The ground-state spin of Mn₇ as a ring of 7 with second-neighbour bonds

All 7 sites are Mn³⁺ (s = 2). H = Σ J Sᵢ·Sⱼ over 14 bonds (model values, cm⁻¹):
J = 6 on 1–2, 1–3, 1–6, 1–7, 2–3, 2–4, 2–7, 3–4, 3–5, 4–5, 4–6, 5–6, 5–7, 6–7
Without diagonalizing, which total spin from 0 to 14 has the least energy E(S)? M is the total Sᶻ.

Bounds are rounded outwards (lower ones down, upper ones up) unless marked “about”. Differences and the percentage come from the printed bounds.

Lieb–Mattis fails on the loop 1–2–3–1, with its 3 antiferromagnetic bonds. A best collinear state turns 2, 3, 6 down and frustrates 1–7, 2–3, 4–5, 5–7, for an energy −336 + 2×96 = −144 and |M| = 2.

S(A) sums the spins on the sites A, and a ⊗ b → c gives the sizes of two spins and of their sum. In a coupled state Sᵢ acts as gᵢS(A) (projection theorem), with g = 1 at first. Joining A to B adds the energy K times the product S(A)·S(B), where K = Σ J gᵢgⱼ over the bonds between them:
  Align S(1,5) to 4: g = 1/2.
  Align S(2,6) to 4: g = 1/2.
  S(2,6) with S₄, 4 ⊗ 2 → 2: product (6 − 20 − 6)/2 = −10, K = 2×6×(1/2) = 6, energy −60; g scales by (20 − 10)/6 = 5/3 and −2/3.
  S(2,4,6) with S₇, 2 ⊗ 2 → 2: product (6 − 6 − 6)/2 = −3, K = 2×6×(5/6) = 10, energy −30; g scales by 1/2 and 1/2.
  S(2,4,6,7) with S₃, 2 ⊗ 2 → 4: product (20 − 6 − 6)/2 = 4, K = 6×(5/12) + 6×(−1/3) = 0.5, energy 2; g scales by 1/2 and 1/2.
  S(1,5) with S(2,3,4,6,7), 4 ⊗ 4 → 0: product (0 − 20 − 20)/2 = −20, K = 3×6×(5/24)×(1/2) + 2×6×(1/2)×(1/2) + 2×6×(1/4)×(1/2) + 6×(−1/6)×(1/2) = 5.875, energy −117.5.
So min E ≤ −60 − 30 + 2 − 117.5 = −205.5, with S = 0. A matrix-product state certifies E(0) ≤ −231.69. Any sector with a lower bound above that is out.

Split H − 39M into solvable pieces, whose minima add up to a lower bound. M′ is a piece's own M:
  3 S₁·S₃ − 6M′ is least at 2 ⊗ 2 → 1: 3×(−5) − 6×1 = −21; likewise S₁·S₆, S₂·S₄, S₂·S₇, S₃·S₅, S₄·S₆ and S₅·S₇
  1.5 S(1,2,3)² − 9M′ is least at spin 2: 1.5×6 − 9×2 = −9; likewise S(1,2,7)², S(1,6,7)², S(2,3,4)², S(3,4,5)², S(4,5,6)² and S(5,6,7)²
Bonds in several pieces get their full J: 2×3 = 6 on 1–2, 1–3 (and bonds equivalent by symmetry). The pieces' fields total 3×9 + 2×6 = 39 on every site. Subtract the squares' s(s+1) terms, 189. The sum is −7×21 − 7×9 − 189 = −399, so at M = S, E(S) ≥ −399 + 39S. That reaches −231.69 at S ≈ 4.29, and excludes S ≥ 5.

A moment bound minimizes ⟨H⟩ requiring only ⟨O†O⟩ ≥ 0 for spin polynomials O of a given degree (at degree 3, scalars and vectors on connected sites), and that S² acts as S(S+1) in the moments used. Optimality adds two facts about a sector's lowest state: ⟨[H, Sᵢ·Sⱼ×Sₖ]⟩ = 0, and ⟨[O, [H, O]]⟩ ≥ 0 for O = Σ c Sᵢ·Sⱼ. Certified bounds on E(S) (costs are for S = 0), with a dash where one wasn't run:
S | multiplets | degree 1 (3 moments, <0.1 s) ≥ | degree 2 (27, <0.1 s) ≥ | + optimality (27, 0.1 s) ≥ | + degree 3 (154, 1 s) ≥ | trial ≤
0 | 260 | −283.12 | −234.72 | −234.12 | −231.70 | −231.69
1 | 735 | −277.77 | −229.51 | −228.86 | −226.19 | −225.59
2 | 1085 | −267.06 | −218.81 | – | – | –
3 | 1260 | −251.00 | −202.68 | – | – | –
4 | 1260 | −229.58 | −181.11 | – | – | –
The spins not listed are already excluded.

Degree 1 removes S = 4; degree 2 removes S = 1, 2 and 3. E(0) is enclosed to 0.01 cm⁻¹ (0.0043% of 231.69). So the ground state has S = 0, and not the collinear 2. The lowest level of another spin lies between −226.19 + 231.69 = 5.5 and −225.59 + 231.7 = 6.11 cm⁻¹ higher. In H − hM, no higher spin crosses before h = 5.5 cm⁻¹, about 5.9 T at g = 2 (0.9337 cm⁻¹ per tesla).

Uncertified, symmetrized ⟨Sᵢ·Sⱼ⟩ at S = 0 in the last relaxation (trial state in brackets), for one bond of each symmetry class: −1.12 (−1.13) on 1–2, −4.39 (−4.39) on 1–3.